Hydrogen in a hard sphere with a cubic field and a magnetic field

In atomic units and without spin, H = ½(p + A)² − 1/r + 20(x⁴ + y⁴ + z⁴ − 3x²y² − 3y²z² − 3z²x²), with A = 2(−y, x, 0), in the continuum ball r < 1, with ψ = 0 at its wall. Enclose E, the lowest level with L_z ≡ 2 mod 4 and odd parity in z. Levels are counted within that sector.

Bounds are rounded outwards (lower ones and floors down, upper ones up). Gaps come from the printed numbers.

Split off U = 20(x⁴ + y⁴ + z⁴ − 3x²y² − 3y²z² − 3z²x²) + 2(x² + y²), which is at least −40/3 in the ball. The rest, including 2L_z, separates, and local energies bound its first levels:
level | orbital (m) | at least | with U = −40/3
1 | 4f (−2) | 18.89 | 5.55
2 | 4f (2) | 26.89 | 13.55
3 | 6h (−2) | 38.37 | 25.03
4 | 6h (2) | 46.37 | 33.03

Try f = r³(1 − r)Y(3, −2), where Y(ℓ, m) are normalized spherical harmonics with Condon–Shortley signs.
  (x⁴ + y⁴ + z⁴ − 3x²y² − 3y²z² − 3z²x²)Y(3, −2) = r⁴[(5/33)Y(3, 2) − (7/33)Y(3, −2) − (10√11/429)Y(5, 2) − (10√11/429)Y(5, −2) + (0.014274)Y(7, 2) + (0.19984)Y(7, −2) + (5√858/858)Y(7, −6)], and ⟨r⁴⟩ = 33/91.
  (x² + y²)Y(3, −2) = r²[(2/3)Y(3, −2) − (2√11/33)Y(5, −2)], and ⟨r²⟩ = 15/26.
With ⟨½p²⟩ = 55/2 and ⟨1/r⟩ = 11/8, E ≤ 27.5 − 1.375 − 4 − 20/13 + 10/13 ≤ 21.36, and the variance is 370.3. Temple's bound E ≥ ⟨H⟩ − variance/(ρ − ⟨H⟩) needs a floor ρ under level 2 but above ⟨H⟩, and 13.55 is too low.

To raise it, replace U by sU − (40/3)(1 − s), so that every level rises with s. A floor ρ for one level then stays valid at larger s. There, each negative root of (H − ρ)v = μ(H − ρ)²v in a basis gives a floor ρ + 1/μ for one of the levels below (Lehmann). With 200 polynomials, and each s chosen beforehand from their Ritz values:
s | floor used | new floors, from level 1 | seconds, given the matrices
0.55 | 33.03 for level 4 | 12.58, 20.62, 32.56 | 0.01
1 | 32.56 for level 3 | 18.24, 26.39 | 0.01
With ρ = 26.39 as the floor for level 2, the single function f gives about 21.356 − 370.3/5.034, so E ≥ −53. Two orthogonal functions, each normalized, do better:
function | row of H | row of H² | coefficient
r³(1 − r)Y(3, −2) | 21.3558, 11.1375 | 826.407, 1884.697 | 20
r³(1 − r)(r − 3/4)Y(3, −2) | 11.1375, 60.8358 | 1884.697, 7735.313 | −5
That mixture has ⟨H⟩ ≈ 7835.715/425 ≈ 18.4370, ⟨H²⟩ ≈ 147006.225/425 ≈ 345.897 and variance 5.97, so 17.68 ≤ E ≤ 18.44.

Lehmann's lower bound is Temple's for the best mixture. Here it and Ritz's upper bound use polynomials in r, x, y and z that vanish at the wall, and Δ ≈ 8.15 is the distance to level 2.
degree | functions | Lehmann from 26.39 | Ritz | gap/Δ | seconds, given the matrices
4 | 2 | −50 | 22 | 8.8 | 0.004
5 | 4 | 17.78 | 18.35 | 0.070 | 0.004
6 | 8 | 17.80 | 18.33 | 0.065 | 0.004
7 | 12 | 17.97 | 18.31 | 0.042 | 0.004
8 | 20 | 18.04 | 18.27 | 0.028 | 0.004
10 | 40 | 18.2426 | 18.2454 | 3.4e-4 | 0.005
12 | 70 | 18.24446 | 18.24518 | 8.8e-5 | 0.007
14 | 112 | 18.2451407 | 18.2451452 | 5.5e-7 | 0.01
The first floor, 13.55, is below E itself.

The best function has ⟨x⁴ + y⁴ + z⁴ − 3x²y² − 3y²z² − 3z²x²⟩ ≈ −0.0734 (f has −0.0769) and ⟨x² + y²⟩ ≈ 0.322 (f has 0.385), and its largest weights are 0.9881 on Y(3, −2), 0.0095 on Y(3, 2), 8.0e-4 on Y(5, −2), 7.8e-4 on Y(7, −6) and 7.2e-4 on Y(7, −2) (uncertified).

Scaling the applied fields:
factor | steps in s | level 2's floor before | after | lower | upper
0.1 | 1 | 21.95 | 23.19 | 22.3820 | 22.3821
0.3 | 1 | 20.09 | 23.83 | 21.3869 | 21.3870
0.7 | 1 | 16.35 | 25.23 | 19.5268 | 19.5269
1 | 2 | 13.55 | 26.39 | 18.2451 | 18.2452
1.3 | 2 | 10.75 | 27.64 | 17.0595 | 17.0596